Local energies for the transverse-field Ising model on a graph of five sites and six bonds

The bonds ⟨ij⟩ are 1–2, 1–3, 2–3, 2–4, 3–4, 3–5. With Pauli matrices, H = Σ J ZᵢZⱼ − Σ h Xᵢ. Enclose the lowest eigenvalue E₀ for
  (a) J = 1; h = 3
  (b) J = 1 on 3–5 and −1 elsewhere; h = 4 on site 2, 3 on sites 1, 4 and 2 elsewhere

Bounds are rounded outwards (lower ones down, upper ones up). Percentages come from the rounded numbers as printed.

(a) No off-diagonal element is positive, so by Perron–Frobenius some ground state is nonnegative and has every symmetry. Up to the site permutation (1 4), and flipping all spins, the amplitudes (with their weights) are ψ₁ on ↑↑↑↑↑ (2), ψ₂ on ↓↑↑↑↑ (4), ψ₃ on ↑↓↑↑↑ (2), ψ₄ on ↑↑↓↑↑ (2), ψ₅ on ↑↑↑↑↓ (2), ψ₆ on ↓↓↑↑↑ (4), ψ₇ on ↓↑↓↑↑ (4), ψ₈ on ↓↑↑↓↑ (2), ψ₉ on ↓↑↑↑↓ (4), ψ₁₀ on ↑↓↓↑↑ (2), ψ₁₁ on ↑↓↑↑↓ (2), ψ₁₂ on ↑↑↓↑↓ (2). The weight w counts the configurations that share an amplitude. H is symmetric for the squared norm Σ wψ², and ⟨H⟩ = Σ wψ(Hψ)/Σ wψ². On the amplitudes, H acts as
  (Hψ)₁ = 6ψ₁ − 6ψ₂ − 3ψ₃ − 3ψ₄ − 3ψ₅
  (Hψ)₂ = −3ψ₁ + 2ψ₂ − 3ψ₆ − 3ψ₇ − 3ψ₈ − 3ψ₉
  (Hψ)₃ = −3ψ₁ − 6ψ₆ − 3ψ₁₀ − 3ψ₁₁
  (Hψ)₄ = −3ψ₁ − 2ψ₄ − 6ψ₇ − 3ψ₁₀ − 3ψ₁₂
  (Hψ)₅ = −3ψ₁ + 4ψ₅ − 6ψ₉ − 3ψ₁₁ − 3ψ₁₂
  (Hψ)₆ = −3ψ₂ − 3ψ₃ − 3ψ₇ − 3ψ₉ − 3ψ₁₂
  (Hψ)₇ = −3ψ₂ − 3ψ₄ − 3ψ₆ − 2ψ₇ − 3ψ₉ − 3ψ₁₁
  (Hψ)₈ = −6ψ₂ − 2ψ₈ − 3ψ₁₀ − 3ψ₁₁ − 3ψ₁₂
  (Hψ)₉ = −3ψ₂ − 3ψ₅ − 3ψ₆ − 3ψ₇ − 3ψ₁₀
  (Hψ)₁₀ = −3ψ₃ − 3ψ₄ − 3ψ₈ − 6ψ₉ − 4ψ₁₀
  (Hψ)₁₁ = −3ψ₃ − 3ψ₅ − 6ψ₇ − 3ψ₈ − 2ψ₁₁
  (Hψ)₁₂ = −3ψ₄ − 3ψ₅ − 6ψ₆ − 3ψ₈
The row sums are −9, −13, −15, −17, −11, −15, −17, −17, −15, −19, −17, −15, so E₀ ≥ −19 (Gershgorin).

For any positive ψ, the lowest level is a weighted average of the entry-by-entry ratios Hψ/ψ, as the overlap of ψ with that nonnegative ground state shows. So the least ratio is a lower bound (Barta), while ⟨H⟩ is an upper bound. ψ = (3, 4, 4, 5, 3, 4, 5, 5, 4, 6, 5, 4) gives Hψ = (−42, −55, −66, −79, −48, −63, −76, −79, −66, −90, −76, −63), with ratios −14, −13.75, −16.5, −15.8, −16, −15.75, −15.2, −15.8, −16.5, −15, −15.2, −15.75. The least gives E₀ ≥ −33/2 = −16.5, and ⟨H⟩ = (−252 − 880 − 528 − 790 − 288 − 1008 − 1520 − 790 − 1056 − 1080 − 760 − 504)/(18 + 64 + 32 + 50 + 18 + 64 + 100 + 50 + 64 + 72 + 50 + 32) = −4728/307 ≤ −15.4006.

ψ = (9, 11, 13, 16, 10, 13, 15, 15, 13, 18, 15, 13) gives Hψ = (−129, −173, −204, −242, −149, −195, −234, −234, −201, −282, −234, −201), with ratios of about −14.33, −15.73, −15.69, −15.125, −14.9, −15, −15.6, −15.6, −15.46, −15.67, −15.6, −15.46. The least gives E₀ ≥ −173/11 ≥ −15.7273, and ⟨H⟩ = (−2322 − 7612 − 5304 − 7744 − 2980 − 10140 − 14040 − 7020 − 10452 − 10152 − 7020 − 5226)/(162 + 484 + 338 + 512 + 200 + 676 + 900 + 450 + 676 + 648 + 450 + 338) ≤ −15.4288.

Hence −15.7273 ≤ E₀ ≤ −15.4288, a gap of 2.6% of the trial energy's depth below the best unsymmetrized configuration (at −4). Numerically (uncertified) E₀ ≈ −15.4348, so the lower bound has 98% of the slack.

(b) Now
  (Hψ)₁ = −4ψ₁ − 6ψ₂ − 4ψ₃ − 2ψ₄ − 2ψ₅
  (Hψ)₂ = −3ψ₁ − 4ψ₆ − 2ψ₇ − 3ψ₈ − 2ψ₉
  (Hψ)₃ = −4ψ₁ + 2ψ₃ − 6ψ₆ − 2ψ₁₀ − 2ψ₁₁
  (Hψ)₄ = −2ψ₁ − 6ψ₇ − 4ψ₁₀ − 2ψ₁₂
  (Hψ)₅ = −2ψ₁ − 6ψ₅ − 6ψ₉ − 4ψ₁₁ − 2ψ₁₂
  (Hψ)₆ = −4ψ₂ − 3ψ₃ + 2ψ₆ − 2ψ₇ − 2ψ₉ − 3ψ₁₂
  (Hψ)₇ = −2ψ₂ − 3ψ₄ − 2ψ₆ − 4ψ₉ − 3ψ₁₁
  (Hψ)₈ = −6ψ₂ + 4ψ₈ − 2ψ₁₀ − 2ψ₁₁ − 4ψ₁₂
  (Hψ)₉ = −2ψ₂ − 3ψ₅ − 2ψ₆ − 4ψ₇ − 2ψ₉ − 3ψ₁₀
  (Hψ)₁₀ = −2ψ₃ − 4ψ₄ − 2ψ₈ − 6ψ₉ + 2ψ₁₀
  (Hψ)₁₁ = −2ψ₃ − 4ψ₅ − 6ψ₇ − 2ψ₈
  (Hψ)₁₂ = −2ψ₄ − 2ψ₅ − 6ψ₆ − 4ψ₈ + 2ψ₁₂
The row sums are −18, −14, −12, −14, −20, −12, −14, −10, −16, −12, −14, −12, so E₀ ≥ −20.

ψ = (5, 4, 3, 4, 6, 3, 4, 3, 4, 3, 4, 3) gives Hψ = (−76, −52, −46, −52, −92, −44, −54, −38, −65, −46, −60, −44), with ratios of about −15.2, −13, −15.33, −13, −15.33, −14.67, −13.5, −12.67, −16.25, −15.33, −15, −14.67. The least gives E₀ ≥ −65/4 = −16.25, and ⟨H⟩ = (−760 − 832 − 276 − 416 − 1104 − 528 − 864 − 228 − 1040 − 276 − 480 − 264)/(50 + 64 + 18 + 32 + 72 + 36 + 64 + 18 + 64 + 18 + 32 + 18) = −1178/81 ≤ −14.5432.

ψ = (14, 10, 9, 10, 19, 9, 11, 8, 13, 9, 12, 9) gives Hψ = (−210, −150, −134, −148, −286, −124, −156, −106, −192, −134, −176, −126), with ratios of about −15, −15, −14.89, −14.8, −15.05, −13.78, −14.18, −13.25, −14.77, −14.89, −14.67, −14. The least gives E₀ ≥ −286/19 ≥ −15.0527, and ⟨H⟩ = (−5880 − 6000 − 2412 − 2960 − 10868 − 4464 − 6864 − 1696 − 9984 − 2412 − 4224 − 2268)/(392 + 400 + 162 + 200 + 722 + 324 + 484 + 128 + 676 + 162 + 288 + 162) ≤ −14.6419.

Hence −15.0527 ≤ E₀ ≤ −14.6419, a gap of 4.8% of the trial energy's depth below the best unsymmetrized configuration (at −6). Numerically E₀ ≈ −14.6600, so the lower bound has 96% of the slack.